Temple's bound with a proved gap for pentalene in the Hubbard model

The molecule is C₈H₆, with the SMILES C1=CC2=CC=CC2=C1. Its eight carbons, numbered in that order, have one π orbital each, and the nine bonds are 1–2–…–8, 1–8 and 3–7. The Hamiltonian is H = −t Σ hᵢⱼ + U Σ nᵢ↑nᵢ↓, where hᵢⱼ = Σσ (c†ᵢσ cⱼσ + h.c.) hops along a bond. Here t = 1 and U = 1, so energies are in units of t.

With eight π electrons and total spin 0, this finite lattice model has 1,764 multiplets, with energies E₀ ≤ E₁ ≤ …. We bound E₀ from both sides, using only products of the Hamiltonian with vectors.

Bounds are rounded outwards: lower ones (including Temple's ρ) down, and upper ones (the mean energies) up. Differences and percentages come from the printed numbers.

Temple's inequality says that a state with mean energy m and variance σ² gives E₀ ≥ m − σ²/(ρ − m), provided that m < ρ ≤ E₁. It follows from ⟨(H − E₀)(H − ρ)⟩ ≥ 0. A Ritz value for E₁ is an upper bound, so it can't serve as ρ. But the repulsion is positive, so no level Eⱼ falls as U grows, and at U = 0 all are known. The Hückel levels are −2.3429, −1.4142, −1, −0.4707, 0, 1.4142, 1.8136 and 2. Listing their occupations from the lowest up, the free singlets begin:

level | occupations | energy
E₀ | 2222 | −10.4556
E₁ | 22211 | −9.9849
E₂ | 22202 | −9.5142
E₃ | 22121 | −9.4556
E₄ | 21221 | −9.0414
E₅ | 22112 | −8.9849
E₆–E₇ | 222101, 21212 | −8.5707
E₈ | 22022 | −8.4556
E₉ | 2221001 | −8.1713
E₁₀ | 12221 | −8.1127
E₁₁ | 222011 | −8.1000
E₁₂–E₁₃ | 221201, 21122 | −8.0414
E₁₄ | 22210001 | −7.9849
E₁₅ | 2220101 | −7.7006
E₁₆–E₁₇ | 2212001, 12212 | −7.6420
E₁₈–E₁₉ | 212201, 20222 | −7.6272
E₂₀–E₂₁ | 221111 | −7.5707
E₂₂ | 22201001 | −7.5142
E₂₃ | 22120001 | −7.4556
E₂₄ | 2122001 | −7.2278

The free E₁ gives ρ = −9.985, but at U = 1 the best trial state has m = −8.5240249, which is above it. So start from E₂₄ ≥ −7.228 and raise U in steps, with the start and the steps planned from the numerical low spectrum up to the final U. Eⱼ ≥ x means that at most j levels lie below x, so finding i of them in a window under x leaves at most j − i below the window, there and at all larger U. Residuals verify each value to 10⁻⁴ (0.05 s in all, without the planning).

U | known | eigenvalues found below that | conclusion
0.05 | E₂₄ ≥ −7.228 | −7.3410, −7.4106, −7.4553, −7.4738, −7.5090, −7.5257, −7.5325, −7.5372, −7.5930 | E₁₅ ≥ −7.594
0.15 | E₁₅ ≥ −7.594 | −7.6629, −7.7071, −7.7372, −7.7837, −7.8215, −7.8611 | E₉ ≥ −7.862
0.25 | E₉ ≥ −7.862 | −7.9604, −8.0080, −8.0725 | E₆ ≥ −8.073
0.4 | E₆ ≥ −8.073 | −8.1713, −8.2413 | E₄ ≥ −8.242
0.55 | E₄ ≥ −8.242 | −8.3031, −8.3698 | E₂ ≥ −8.370
0.9 | E₂ ≥ −8.370 | −8.4005 | E₁ ≥ −8.401

So ρ = −8.401 is valid at U = 1, whereas such a chain from E₉ or E₁₅ is estimated to end near −8.73 or −8.48. The trial states are Lanczos vectors grown from the free ground singlet, which has Σ⟨nᵢ↑nᵢ↓⟩ = 2×0.3441 + 4×0.1659 + 2×0.3585 = 2.0688, and so m ≈ −10.4556 + 1×2.0688. The tridiagonal matrix begins with −8.39, −2.89, −1.98, 0.65, 0.92 on its diagonal and 0.81, 1.98, 3.50, 4.02 beside it. Lehmann's bound is Temple's for the vector of the same Krylov space that makes it highest. Widths are shares of the 0.138 that m gains in all.

Lanczos steps | m ≥ E₀ | σ² | ρ − m | Temple | width | Lehmann | width
0 | −8.386 | 0.660 | −0.015 | no bound | – | no bound | –
1 | −8.504 | 0.0807 | 0.103 | −9.29 | 570% | −9.21 | 512%
2 | −8.5181 | 0.0286 | 0.1171 | −8.77 | 183% | −8.70 | 132%
3 | −8.522 | 0.00917 | 0.121 | −8.598 | 55% | −8.575 | 38%
4 | −8.523 | 0.00359 | 0.122 | −8.553 | 22% | −8.542 | 14%
6 | −8.52393 | 0.000390 | 0.12293 | −8.5272 | 2.4% | −8.5261 | 1.6%
8 | −8.524005 | 0.000076 | 0.123005 | −8.52463 | 0.45% | −8.52436 | 0.26%
10 | −8.524020 | 0.000023 | 0.123020 | −8.52421 | 0.14% | −8.524103 | 0.060%
12 | −8.5240249 | 0.00000534 | 0.1230249 | −8.524069 | 0.032% | −8.524047 | 0.016%

Taking E₀ ≈ −8.5240249, after two steps the upper bound is off by 0.0059 and Temple's by 0.25. The inequality allows the admixed states to sit at ρ, 0.123 above E₀, while their typical excitation energy σ²/(m − E₀) is 0.0286/0.0059 ≈ 4.8. The numerical E₁ ≈ −8.241 in place of ρ would narrow Temple's last bracket by a factor of 2.30. Temple's last bound is −8.524069, and Lehmann's best gives −8.524047 ≤ E₀ ≤ −8.5240249. This singlet is nondegenerate, with the next at least 0.1230249 higher.